A moment hierarchy for spins 3/2 on an 11-site fragment of the face-centred cubic lattice

All 11 sites have spin s = 3/2. H = Σ J Sᵢ·Sⱼ over 20 bonds:
J = 1 on 1–2, 1–3, 1–4, 1–5, 2–4, 2–6, 2–8, 3–5, 3–7, 3–9, 4–6, 4–10, 5–7, 5–11, 6–8, 6–10, 7–9, 7–11, 8–10, 9–11
It has 4,194,304 states and 8 site symmetries. Enclose its ground-state energy E₀.

Bounds are rounded outwards (lower ones down, upper ones up). Gaps and percentages come from the printed bounds.

Luttinger–Tisza. As a matrix, J + diag(μ) ⪰ 0 for μ = 2.31 on {1}, 2.21 on {2,3,4,5}, 1.46 on {6,7} and 1.83 on {8,9,10,11}. Then H + ½Σ μSᵢ² is a sum of squares, and E₀ ≥ −½Σ μ s(s+1) = −½(2.31×3.75 + 4×2.21×3.75 + 2×1.46×3.75 + 4×1.83×3.75) ≥ −40.107. With s² instead, unentangled states have ⟨H⟩ ≥ −24.064.

Or split H into solvable pieces and their symmetry images, and add up the minima. S(A) sums the spins on the sites A:
  0.5 S(1,2,4)² ≥ 0.5×(1/2)×(3/2) = 0.375; likewise S(1,3,5)²
  0.5 S(2,6,8)² ≥ 0.5×(1/2)×(3/2) = 0.375; likewise S(3,7,9)², S(4,6,10)² and S(5,7,11)²
  S₈·S₁₀ ≥ −(3/2)×(3/2 + 1) = −3.75; likewise S₉·S₁₁
Subtract the squares' s(s+1) terms, 9×3.75 = 33.75. So E₀ ≥ 2×0.375 + 4×0.375 − 2×3.75 − 33.75 = −39. Luttinger–Tisza's optimum would make 0.5 S(1,2,4)² ≈ 0.04, below its minimum.

From above, couple spins of sizes a and b to c (a ⊗ b → c), step by step. In a coupled state Sᵢ acts as gᵢS(A) (projection theorem), with g = 1 at first. Joining A to B adds the energy K times the product S(A)·S(B), where K = Σ J gᵢgⱼ over the bonds between them:
  Align S(1,7) to 3: g = 1/2.
  Align S(2,10) to 3: g = 1/2.
  Align S(3,11) to 3: g = 1/2.
  Align S(4,8) to 3: g = 1/2.
  Align S(5,9) to 3: g = 1/2.
  S(3,11) with S(5,9), 3 ⊗ 3 → 2: product (6 − 12 − 12)/2 = −9, K = 4×1×(1/2)×(1/2) = 1, energy −9; g scales by 1/2 and 1/2.
  S(1,7) with S(3,5,9,11), 3 ⊗ 2 → 1: product (2 − 12 − 6)/2 = −8, K = 6×1×(1/4)×(1/2) = 0.75, energy −6; g scales by (12 − 8)/2 = 2 and −1.
  S(1,3,5,7,9,11) with S₆, 1 ⊗ 3/2 → 5/2: product (8.75 − 2 − 3.75)/2 = 1.5, K = 0, energy 0; g scales by (2 + 1.5)/8.75 = 2/5 and 3/5.
  S(2,10) with S(4,8), 3 ⊗ 3 → 2: product (6 − 12 − 12)/2 = −9, K = 4×1×(1/2)×(1/2) = 1, energy −9; g scales by 1/2 and 1/2.
  S(1,3,5,6,7,9,11) with S(2,4,8,10), 5/2 ⊗ 2 → 1/2: product (0.75 − 8.75 − 6)/2 = −7, K = 2×1×(1/4)×(2/5) + 4×1×(1/4)×(3/5) = 0.8, energy −5.6.
So E₀ ≤ −2×9 − 6 − 5.6 = −29.6, with S = 1/2.

Matrix-product states of spin 1/2 keeping 10, 30 and 91 multiplets (0.8 s) certify E₀ ≤ −31.417, −31.435 and −31.435. From below, minimize ⟨H⟩ over moments that obey ⟨O†O⟩ ≥ 0 for O in a growing span of operators, and two commutator conditions that any ground state meets. Quadratics are Sᵢ·Sⱼ, Sᵢ×Sⱼ and the symmetric traceless tensors SᵢᵃSⱼᵇ (also with i = j). Gaps are relative to the best trial energy, −31.435:
  the identity and the 11 spins, which is Luttinger–Tisza with the best μ (15 moments, <0.1 s): E₀ ≥ −40.043, gap 27%
  + quadratics on the 20 bonds (148 moments, 0.1 s): E₀ ≥ −32.548, gap 3.5%
  + quadratics on 34 pairs within distance 2 (241 moments, 0.1 s): E₀ ≥ −31.984, gap 1.7%
  + quadratics on all 55 pairs (298 moments, 0.2 s): E₀ ≥ −31.942, gap 1.6%
  + ⟨[H, Sᵢ·Sⱼ×Sₖ]⟩ = 0 (298 moments, 0.2 s): E₀ ≥ −31.894, gap 1.5%
  + ⟨[O†, [H, O]]⟩ ≥ 0 (298 moments, 0.8 s): E₀ ≥ −31.850, gap 1.3%
  + Sᵢ(Sⱼ·Sₖ) and Sᵢ·Sⱼ×Sₖ on connected sites (1380 moments, 2 s): E₀ ≥ −31.619, gap 0.59%
So −2.8745 ≤ E₀/11 ≤ −2.8577. Entanglement gains at least −24.064 + 31.435 = 7.371, and the enclosure's width, 0.184, is 2.5% of that.

The quadratics gain 8.101 in reaching −31.942. That bound falls to −32.872 (11% of the gain lost) without Sᵢ·Sⱼ, falls to −37.539 (69% of the gain lost) without Sᵢ×Sⱼ and falls to −31.960 (under 1% of the gain lost) without the tensors.

Uncertified mean ⟨Sᵢ·Sⱼ⟩ in the last relaxation (trial state in brackets), for 27 of the 55 pairs:
  distance 1: −1.63 (−1.52) on 4 pairs like 1–2, −0.87 (−1.09) on 2 pairs like 2–4, −1.75 (−1.66) on 4 pairs like 2–6, −2.05 (−2.22) on 4 pairs like 2–8, −0.62 (−0.47) on 4 pairs like 6–8, −2.85 (−2.92) on 2 pairs like 8–10
  distance 2: 1.93 (1.97) on 2 pairs like 1–6
  distance 3: −0.96 (−0.90) on 4 pairs like 2–7
  distance 4: 1.39 (1.45) on 6–7
The pieces' gap of 24% arises as the trial state's unrounded correlations give 0.5 S(1,2,4)² ≈ 1.5 against 0.375, 0.5 S(2,6,8)² ≈ 1.28 against 0.375 and S₈·S₁₀ ≈ −2.92 against −3.75.

With ⟨H⟩ at most the trial energy, quadratics and commutators certify that in any ground state ⟨Sᵢ·Sⱼ⟩, averaged over the 4 pairs like 6–8, is in [−1.09, −0.17], out of [−3.75, 2.25]. Likewise S(S+1) ≤ 2.2, so the total spin is 1/2.